XY network of seven spins with a uniform cavity mode

With Pauli matrices X, Y, Z, and no cut-off on the quanta, whose energy is the unit,
H = h + a†a + gV(a + a†), g = 0.2,
h = 0.5(X₁ + X₂ + X₃ + X₄ + X₅ + X₆ + X₇) − 0.5(X₁X₂ + Y₁Y₂ + X₂X₃ + Y₂Y₃ + X₂X₄ + Y₂Y₄ + X₂X₇ + Y₂Y₇ + X₃X₄ + Y₃Y₄ + X₄X₅ + Y₄Y₅ + X₅X₆ + Y₅Y₆ + X₆X₇ + Y₆Y₇),
V = Z₁ + Z₂ + Z₃ + Z₄ + Z₅ + Z₆ + Z₇.
Enclose the lowest energy E.

Bounds are rounded outwards (lower ones down, upper ones up). Gaps come from the printed numbers.

h has the lowest level −7.929. With |A|² = A†A, dropping |a + gV|² leaves h − 0.04V² ≥ −8.088, where
V² = 7 + 2(Z₁Z₂ + Z₁Z₃ + Z₁Z₄ + Z₁Z₅ + Z₁Z₆ + Z₁Z₇ + Z₂Z₃ + Z₂Z₄ + Z₂Z₅ + Z₂Z₆ + Z₂Z₇ + Z₃Z₄ + Z₃Z₅ + Z₃Z₆ + Z₃Z₇ + Z₄Z₅ + Z₄Z₆ + Z₄Z₇ + Z₅Z₆ + Z₅Z₇ + Z₆Z₇).
The bound ignores the commutators
C = [h, V] = −i(Y₁ + Y₂ + Y₃ + Y₄ + Y₅ + Y₆ + Y₇),
D = [V, C] = −2(X₁ + X₂ + X₃ + X₄ + X₅ + X₆ + X₇),
C†C = 7 + 2(Y₁Y₂ + Y₁Y₃ + Y₁Y₄ + Y₁Y₅ + Y₁Y₆ + Y₁Y₇ + Y₂Y₃ + Y₂Y₄ + Y₂Y₅ + Y₂Y₆ + Y₂Y₇ + Y₃Y₄ + Y₃Y₅ + Y₃Y₆ + Y₃Y₇ + Y₄Y₅ + Y₄Y₆ + Y₄Y₇ + Y₅Y₆ + Y₅Y₇ + Y₆Y₇).

Eigenstates have ⟨[H, Va]⟩ = ⟨(C − V)a − gV²⟩ = 0. Adding cg times this and its adjoint turns the square into |a + g(1 − c)V − gcC|², and leaves h − g²[(1 + c²)V² − c(1 − c)D + c²C†C]. Its lowest level, a lower bound on E for any c, is at least −8.033 at c = 0.15, −8.026 at 0.2, −8.025 at 0.25, −8.029 at 0.3 and −8.056 at 0.4 (near the best of eleven values tried, 50 ms in all). For c = 0.25 the operator is
h − 0.0425V² + 0.0075D − 0.0025C†C = −0.315 + 0.485(X₁ + X₂ + X₃ + X₄ + X₅ + X₆ + X₇) − 0.5(X₁X₂ + X₂X₃ + X₂X₄ + X₂X₇ + X₃X₄ + X₄X₅ + X₅X₆ + X₆X₇) − 0.505(Y₁Y₂ + Y₂Y₃ + Y₂Y₄ + Y₂Y₇ + Y₃Y₄ + Y₄Y₅ + Y₅Y₆ + Y₆Y₇) − 0.085(Z₁Z₂ + Z₁Z₃ + Z₁Z₄ + Z₁Z₅ + Z₁Z₆ + Z₁Z₇ + Z₂Z₃ + Z₂Z₄ + Z₂Z₅ + Z₂Z₆ + Z₂Z₇ + Z₃Z₄ + Z₃Z₅ + Z₃Z₆ + Z₃Z₇ + Z₄Z₅ + Z₄Z₆ + Z₄Z₇ + Z₅Z₆ + Z₅Z₇ + Z₆Z₇) − 0.005(Y₁Y₃ + Y₁Y₄ + Y₁Y₅ + Y₁Y₆ + Y₁Y₇ + Y₂Y₅ + Y₂Y₆ + Y₃Y₅ + Y₃Y₆ + Y₃Y₇ + Y₄Y₆ + Y₄Y₇ + Y₅Y₇).

The adiabatic bound works with the coordinate q = (a + a†)/2 instead. The zero-point energy of an oscillator of frequency κ gives a†a ≥ (1 − κ²)q² − (1 − κ)/2, and what is left can be minimized at each q. The lowest level of h + 0.4qV is concave in q, so it lies above its chords, and its slope is at most 2.8 in size. At q = 0, ±0.2, …, ±1.6 it is at least −7.929, −7.942, −7.981, −8.044, −8.133, −8.247, −8.385, −8.548, −8.734. With κ = 0.65 the worst piece is −7.929 − 0.065q + 0.5775q² − 0.175, at q ≈ 0.056, so E ≥ −8.106. A finer and wider grid gives −8.020 at κ = 0.82, and a coherent state at q = 0 gives E ≤ −7.928.

Ritz gives −7.9807 with 1 quantum, −7.98565 with 2 and −7.9862027 with 4. From below, E ≥ x if every 128×128 pivot Fₙ = h + n − x − (n + 1)g²VFₙ₊₁⁻¹V is positive, where a completed square shows Fₙ ≥ n/2 for large n. With that and Ritz at 19 quanta, E is in [−7.9862074, −7.9862073] (0.3 s). Relative to the shift from h's level (≈ 0.0572) the gaps are 178% (square), 68% (commutator) and 59% (adiabatic).

uncertified means | h | V² | D | C†C
lowest level at c = 0 | −7.91 | 4.36 | 13.45 | 10.64
at c = 0.25 | −7.92 | 4.25 | 13.41 | 10.87
Ritz state, with ⟨a†a⟩ ≈ 0.027 | −7.88 | 4.03 | 13.20 | 12.14

As g varies, with the lower bounds on the left:
g | square | commutator (c) | adiabatic (κ) | E | coherent state
0.05 | −7.939 | −7.935 (0.25) | −7.935 (0.99) | [−7.933, −7.932] | −7.928
0.1 | −7.966 | −7.951 (0.25) | −7.954 (0.95) | [−7.943, −7.942] | −7.928
0.15 | −8.015 | −7.980 (0.25) | −7.980 (0.9) | [−7.960, −7.959] | −7.928
0.2 | −8.088 | −8.025 (0.25) | −8.020 (0.82) | [−7.987, −7.986] | −7.928
0.3 | −8.347 | −8.195 (0.25) | −8.166 (0.55) | [−8.087, −8.086] | −7.928
0.4 | −9.192 | −9.084 (0.1) | −9.195 (0.05) | [−8.817, −8.816] | −8.703